Which solvable potential comes closest to a Coulomb-plus-logarithmic potential for bottom–charm mesons?

In the continuum in three dimensions, H = −0.4∇² + V(r), in GeV and GeV⁻¹, for a reduced mass of 1.25, with V(r) = −0.3/r + 0.6 ln r. With n radial nodes, bound the levels (n = 0, ℓ = 0), (n = 0, ℓ = 1), (n = 1, ℓ = 0) and (n = 1, ℓ = 1) by pointwise comparison with solvable potentials. Errors, in brackets, are relative to the kinetic energy.

Bounds are rounded outwards (lower ones down, upper ones up). Errors and the gap come from the printed numbers.

Let U be V plus the centrifugal term. If U − W ≥ c everywhere, min–max puts each level above c plus W's level, and U − W ≤ c puts it below. Each c is proved in interval arithmetic, for rounded parameters. Only some of the forms tried are listed. On each side the last is the best, leaving aside any that barely improves on a simpler one. Errors are measured from the middle of the node count's interval.

For n = 0, ℓ = 0, U = −0.3/r + 0.6 ln r, and a validated node count gives 0.2204 < E < 0.2205, with a kinetic energy near 0.459.
- The Coulomb form, W = 0.4[s(s − 1)/r² − b/r], has the level 0.4[−b²/(2n + 2s)²]. With s = 1 and b = 2.15: W = −0.86/r and U − W ≥ 0.5586, tightest at r ≈ 0.93. Adding 0.4[−(2.15/2)²] ≈ −0.4623 gives E ≥ 0.096 (27%).
- The Pöschl–Teller form, W = 0.4[α²s(s − 1)/sinh²(αr) − α²b(b + 1) sech²(αr)], has the level 0.4[−α²(b − s − 2n)²] if b > s + 2n. With α = 0.96, s = 0.78 and b = 1.55: W = −0.063258624/sinh²(0.96r) − 1.4570496 sech²(0.96r) and U − W ≥ 0.3525, tightest at r ≈ 0.33 and 1.5. Adding 0.4[−(0.96·0.77)²] ≈ −0.2186 gives E ≥ 0.133 (19%).
- From below, the search found no gain from moving s away from 1 in the Coulomb form.
- The oscillator form, W = 0.4[s(s − 1)/r² + b²r²], has the level 0.4[b(4n + 2s + 1)]. With s = 1 and b = 0.66: W = 0.17424r² and U − W ≤ −0.3486, tightest at r ≈ 1.5. Adding 0.4[0.66·3] ≈ 0.7920 gives E ≤ 0.444 (49%).
- The trigonometric Rosen–Morse form, W = 0.4[s(s − 1)α²/sin²(αr) − bα cot(αr)], has the level 0.4[−b²/(2n + 2s)² + α²(n + s)²] inside a wall at π/α. With α = 0.67, s = 1.16 and b = 2.2: W = 0.033326336/sin²(0.67r) − 0.5896 cot(0.67r) and U − W ≤ 0.3733, tightest at r ≈ 0.43 and 1.7. Adding 0.4[0.7772² − (2.2/2.32)²] ≈ −0.1181 gives E ≤ 0.256 (7.7%).
- From above, the search found no gain from moving s away from 1 in the oscillator form.
The gap is 27%. This is how far the two best curves lie from U:
r | 0.29 | 0.64 | 1.2 | 2 | 3
probability inside r | 2% | 15% | 49% | 85% | 98%
Pöschl–Teller, below | 0.015 | 0.080 | 0.019 | 0.039 | 0.226
trigonometric Rosen–Morse, above | 0.048 | 0.013 | 0.010 | 0.004 | 0.132

For n = 0, ℓ = 1, U = −0.3/r + 0.6 ln r + 0.8/r², and a validated node count gives 0.72751 < E < 0.72752, with a kinetic energy near 0.372.
- Coulomb, with s = 2 and b = 3.87: W = 0.8/r² − 1.548/r and U − W ≥ 1.0394, tightest at r ≈ 2.1. Adding 0.4[−(3.87/4)²] ≈ −0.37442 gives E ≥ 0.664 (17%).
- Pöschl–Teller, with α = 0.38, s = 1.63 and b = 3.64: W = 0.059313744/sinh²(0.38r) − 0.975543296 sech²(0.38r) and U − W ≥ 0.9464, tightest at r ≈ 1.2 and 3.0. Adding 0.4[−(0.38·2.01)²] ≈ −0.2334 gives E ≥ 0.713 (3.9%).
- Oscillator, with s = 2 and b = 0.359: W = 0.8/r² + 0.0515524r² and U − W ≤ 0.1096, tightest at r ≈ 2.6. Adding 0.4[0.359·5] ≈ 0.7180 gives E ≤ 0.828 (27%).
- Trigonometric Rosen–Morse, with α = 0.32, s = 2.35 and b = 4.25: W = 0.1299456/sin²(0.32r) − 0.544 cot(0.32r) and U − W ≤ 0.83569, tightest at r ≈ 1.3 and 3.1. Adding 0.4[0.752² − (4.25/4.7)²] ≈ −0.10087 gives E ≤ 0.7349 (2.0%).

For n = 1, ℓ = 0, U = −0.3/r + 0.6 ln r, and a validated node count gives 0.8495 < E < 0.8496, with a kinetic energy near 0.373.
- Coulomb, with s = 1 and b = 3.86: W = −1.544/r and U − W ≥ 1.0374, tightest at r ≈ 2.1. Adding 0.4[−(3.86/4)²] ≈ −0.3725 gives E ≥ 0.664 (50%).
- Pöschl–Teller, with α = 0.51, s = 0.73 and b = 3.65: W = −0.020506284/sinh²(0.51r) − 1.7658189 sech²(0.51r) and U − W ≥ 0.8558, tightest at r ≈ 0.34 and 3.4. Adding 0.4[−(0.51·0.92)²] ≈ −0.0881 gives E ≥ 0.767 (22%).
- Oscillator, with s = 1 and b = 0.246: W = 0.0242064r² and U − W ≤ 0.3727, tightest at r ≈ 3.8. Adding 0.4[0.246·7] ≈ 0.6888 gives E ≤ 1.062 (57%).
- Trigonometric Rosen–Morse, with α = 0.37, s = 1.32 and b = 3.13: W = 0.023130624/sin²(0.37r) − 0.46324 cot(0.37r) and U − W ≤ 0.7761, tightest at r ≈ 0.51 and 3.9. Adding 0.4[0.8584² − (3.13/4.64)²] ≈ 0.1127 gives E ≤ 0.889 (11%).

For n = 1, ℓ = 1, U = −0.3/r + 0.6 ln r + 0.8/r², and a validated node count gives 1.0804 < E < 1.0805, with a kinetic energy near 0.346.
- Coulomb, with s = 2 and b = 5.58: W = 0.8/r² − 2.232/r and U − W ≥ 1.3016, tightest at r ≈ 3.2. Adding 0.4[−(5.58/6)²] ≈ −0.3460 gives E ≥ 0.955 (36%).
- Pöschl–Teller, with α = 0.26, s = 1.53 and b = 5.97: W = 0.021926736/sinh²(0.26r) − 1.125158736 sech²(0.26r) and U − W ≥ 1.2189, tightest at r ≈ 1.2 and 5.2. Adding 0.4[−(0.26·2.44)²] ≈ −0.1610 gives E ≥ 1.057 (6.8%).
- Oscillator, with s = 2 and b = 0.182: W = 0.8/r² + 0.0132496r² and U − W ≤ 0.5745, tightest at r ≈ 5.0. Adding 0.4[0.182·9] ≈ 0.6552 gives E ≤ 1.230 (43%).
- Trigonometric Rosen–Morse, with α = 0.23, s = 2.51 and b = 5.31: W = 0.080198516/sin²(0.23r) − 0.48852 cot(0.23r) and U − W ≤ 1.0609, tightest at r ≈ 1.3 and 5.4. Adding 0.4[0.8073² − (5.31/7.02)²] ≈ 0.0318 gives E ≤ 1.093 (3.6%).

By these comparisons, the step from (n = 0, ℓ = 1) up to (n = 1, ℓ = 0) is between 0.03 and 0.18, which proves their order.